Model of an ion on its first red and second blue sidebands: sixth level of a sector

A doublet (σz = ±1, σ₊ = σ₋† = |↑⟩⟨↓|) couples to an untruncated oscillator a. In units of a's quantum,
H = a†a + 0.25σz + 1.5(aσ₊ + a†σ₋) + 0.3(a†²σ₊ + a²σ₋).
Enclose the sixth-lowest eigenvalue E among the states that H connects to |0,↑⟩ (no quanta).

Bounds are rounded outwards (lower ones down, upper ones up). Gaps come from the printed numbers.

a²σ₋ annihilates |0,↑⟩, and a†σ₋ and a†²σ₊ alternately generate |0,↑⟩, |1,↓⟩, |3,↑⟩, |4,↓⟩, |6,↑⟩, …. In this chain d(n) = ⟨n|H|n⟩ and β(n) = ⟨n−1|H|n⟩², counting sites from 0.
|3j,↑⟩: d(2j) = 3j + 0.25, β(2j) = 0.09(3j)(3j−1).
|3j+1,↓⟩: d(2j+1) = (3j+1) − 0.25 = 3j + 0.75, β(2j+1) = 2.25(3j+1).
Thus d = 0.25, 0.75, 3.25, 3.75, 6.25, 6.75, 9.25, 9.75, … and β = 0, 2.25, 0.54, 9, 2.7, 15.75, 6.48, 22.5, ….

For any weight q > 0, a link can lower the energy by at most qψ(n)² + (β/q)ψ(n−1)², by a completed square. So H ≥ diag R, with R(n) = d(n) − q(n) − β(n+1)/q(n+1) and q(0) = 0. For the tail, q(2j) = 0.25(3j) and q(2j+1) = 0.3(3j+1) give
R(2j) = 3j + 0.25 − 0.25(3j) − 7.5 = 2.25j − 7.25,
R(2j+1) = 3j + 0.75 − 0.3(3j+1) − 0.36(3j+2) = 1.02j − 0.27.
Beyond site 18, R(n) ≥ R(19) = 8.91 ≥ x = 5.655, so there the pivots of H − x, eliminated inwards by p(n) = d(n) − x − β(n+1)/p(n+1), are at least q(n). From q(19) = 8.4, rounding down:
p(18): 21.595 − 63/8.4 → 14.095
p(17): 19.095 − 63.18/14.095 → 14.612
p(16): 18.595 − 56.25/14.612 → 14.745
p(15): 16.095 − 49.68/14.745 → 12.725
p(14): 15.595 − 49.5/12.725 → 11.705
p(13): 13.095 − 37.8/11.705 → 9.865
p(12): 12.595 − 42.75/9.865 → 8.261
p(11): 10.095 − 27.54/8.261 → 6.761
p(10): 9.595 − 36/6.761 → 4.27
p(9): 7.095 − 18.9/4.27 → 2.668
p(8): 6.595 − 29.25/2.668 → −4.369
p(7): 4.095 + 11.88/4.369 → 6.814
p(6): 3.595 − 22.5/6.814 → 0.292
p(5): 1.095 − 6.48/0.292 → −21.097
p(4): 0.595 + 15.75/21.097 → 1.341
p(3): −1.905 − 2.7/1.341 → −3.919
p(2): −2.405 + 9/3.919 → −0.109
p(1): −4.905 + 0.54/0.109 → 0.049
p(0): −5.405 − 2.25/0.049 → −51.324
With five negative pivots, Sylvester's law of inertia allows at most five levels below x, so E ≥ 5.655.

Cutting the chain after site 18 can only raise each level (Ritz). At x = 5.657, rounding up:
p(18): 21.593 → 21.593
p(17): 19.093 − 63.18/21.593 → 16.168
p(16): 18.593 − 56.25/16.168 → 15.114
p(15): 16.093 − 49.68/15.114 → 12.806
p(14): 15.593 − 49.5/12.806 → 11.728
p(13): 13.093 − 37.8/11.728 → 9.87
p(12): 12.593 − 42.75/9.87 → 8.262
p(11): 10.093 − 27.54/8.262 → 6.76
p(10): 9.593 − 36/6.76 → 4.268
p(9): 7.093 − 18.9/4.268 → 2.665
p(8): 6.593 − 29.25/2.665 → −4.382
p(7): 4.093 + 11.88/4.382 → 6.805
p(6): 3.593 − 22.5/6.805 → 0.287
p(5): 1.093 − 6.48/0.287 → −21.485
p(4): 0.593 + 15.75/21.485 → 1.327
p(3): −1.907 − 2.7/1.327 → −3.941
p(2): −2.407 + 9/3.941 → −0.123
p(1): −4.907 + 0.54/0.123 → −0.516
p(0): −5.407 + 2.25/0.516 → −1.046
Six are negative, so E < 5.657.

Likewise, with more digits and enough sites to converge, for levels 1 to 7:
level | uncoupled | lower | upper
1 | 0.25 | −1.1231 | −1.1230
2 | 0.75 | 0.1093 | 0.1094
3 | 3.25 | 1.7430 | 1.7431
4 | 3.75 | 2.1767 | 2.1768
5 | 6.25 | 3.7478 | 3.7479
6 | 6.75 | 5.6563 | 5.6564
7 | 9.25 | 6.6274 | 6.6275
Levels 3 and 4 stay at least 0.433 apart.

Levels 5 to 7 have the mean spacing D ≈ 1.44. Each row is a separate certificate, whose pivots keep more digits than the worked ones.
last site kept | lower (pivots) | upper (chain cut there) | gap/D | time
5 | −0.5 (tail) | 10.8 | 7.8 | 5 ms
7 | 1.75 (tail) | 6.69 | 3.4 | 3 ms
11 | 4.97 | 5.98 | 0.70 | 4 ms
15 | 5.631 | 5.662 | 0.022 | 5 ms
19 | 5.656290 | 5.656350 | 4.2e-5 | 4 ms
23 | 5.656337904 | 5.656337944 | 2.8e-8 | 4 ms
(tail): set by the least R further out.

The uncertified eigenvector's largest weights are 18% on |15,↑⟩, 18% on |13,↓⟩ and 14% on |16,↓⟩, with ⟨a†a⟩ ≈ 12.2 and ⟨σz⟩ ≈ 0.091.